Temple and Schur bounds for Mn₄ as an open chain of 4

Sites 1, 4 are Mn⁴⁺ (s = 3/2); sites 2, 3 are Mn³⁺ (s = 2). H = Σ J Sᵢ·Sⱼ over 3 bonds (model values, cm⁻¹):
J = 40 on 1–2, 3–4
J = 20 on 2–3
Bound E(S), the lowest energy of total spin S, and find the ground state's spin.

Bounds are rounded outwards (lower ones down, upper ones up), and the terms of Schur's sum are rounded up. Errors and differences come from the printed numbers.

With S(…) summing spins, H is H₀ = 40 S₁·S₂ + 40 S₃·S₄ plus V = 20 S₂·S₃. If S(1,2) and S(3,4) have spins a and b, H₀ has Kambe's levels ε = 20 a(a+1) + 20 b(b+1) − 390. Also 20 S₂·S₃ ≥ −20×2×(2 + 1) = −120.

By Weyl, a sector's nth level is at least its nth ε − 120; ρ is this bound for n = 2. Its first Kambe state has ⟨H⟩ = η ≥ E, where each bond of V adds J × projection factors × the dot product of the groups it joins. V's squared elements w to other states follow from 6j symbols, and only nonzero ones are listed. Temple gives E ≥ η − Σw/(ρ − η) if η < ρ. The Schur complement gives E ≥ L if L < ρ and Σ w/(ε − 120 − L) ≤ η − L.

S = 0, 4 multiplets: (a, b) = (1/2, 1/2) at ε = −360, (3/2, 3/2) at −240, (5/2, 5/2) at −40, (7/2, 7/2) at 240.
  η = −360 + 20×2×2×(−3/4) = −420, and ρ = −360.
  To (3/2, 3/2) at −240: w = 20²×9/2 = 1800
  Temple: E ≥ −420 − 1800/60 ≥ −450.0.
  Schur: L = −442 works, as 1800/82 ≤ 21.96 ≤ 22.

S = 1, 10 multiplets: (a, b) = (1/2, 1/2) at ε = −360, (1/2, 3/2) at −300, (3/2, 1/2) at −300, (3/2, 3/2) at −240, …
  η = −360 + 20×2×2×(1/4) = −340, and ρ = −420.
  To (1/2, 3/2) at −300: w = 20²×4 = 1600
  To (3/2, 1/2) at −300: w = 20²×4 = 1600
  To (3/2, 3/2) at −240: w = 20²×5/2 = 1000
  Temple fails, as η ≥ ρ.
  Schur: L = −451.8 works, as 1600/31.8 + 1600/31.8 + 1000/91.8 ≤ 50.32 + 50.32 + 10.9 = 111.54 ≤ 111.8.

S = 2, 13 multiplets: (a, b) = (1/2, 3/2) at ε = −300, (3/2, 1/2) at −300, (3/2, 3/2) at −240, (1/2, 5/2) at −200, …
  η = −300 + 20×2×(4/5)×(3/4) = −276. The lowest ε is degenerate, so Weyl's E ≥ −420 stands.

S = 3, 13 multiplets: (a, b) = (3/2, 3/2) at ε = −240, (1/2, 5/2) at −200, (5/2, 1/2) at −200, (3/2, 5/2) at −140, …
  η = −240 + 20×(4/5)×(4/5)×(9/4) = −211.2, and ρ = −320.
  To (1/2, 5/2) at −200: w = 20²×21/10 = 840
  To (5/2, 1/2) at −200: w = 20²×21/10 = 840
  To (3/2, 5/2) at −140: w = 20²×1344/625 = 860.16
  To (5/2, 3/2) at −140: w = 20²×1344/625 = 860.16
  To (5/2, 5/2) at −40: w = 20²×441/625 = 282.24
  Temple fails, as η ≥ ρ.
  Schur: L = −336.6 works, as 840/16.6 + 840/16.6 + 860.16/76.6 + 860.16/76.6 + 282.24/176.6 ≤ 50.61 + 50.61 + 11.23 + 11.23 + 1.6 = 125.28 ≤ 125.4.

Diagonalization certifies −432.7557 ≤ E(0) ≤ −432.7556. Errors from that upper end, relative to η − E ≈ −420 + 432.7556 = 12.7556, with Schur and Ritz keeping the lowest Kambe states exactly:
  Weyl: ≥ −480 (370%)
  Temple: ≥ −450.0 (135%)
  1 state: ≥ −442 (72%), ≤ −420 (100%)
  2 states: ≥ −432.812 (0.44%), ≤ −432.46 (2.3%)
  3 states: ≥ −432.7557 (<0.01%), ≤ −432.7550 (<0.01%)
Second-order perturbation theory, −420 − 1800/120 ≈ −435.0, is too low by 18% of η − E.

For other spins Weyl gives E(4) ≥ −260 from (3/2, 5/2), E(5) ≥ −160 from (5/2, 5/2), E(6) ≥ −20 from (5/2, 7/2), and no less for the rest. That leaves S = 0 and 1 open. With every sector diagonalized, E(0) ≤ −432.7556 and any other spin has E ≥ −405.3, so 0 is lowest, by at least 27.4556 cm⁻¹.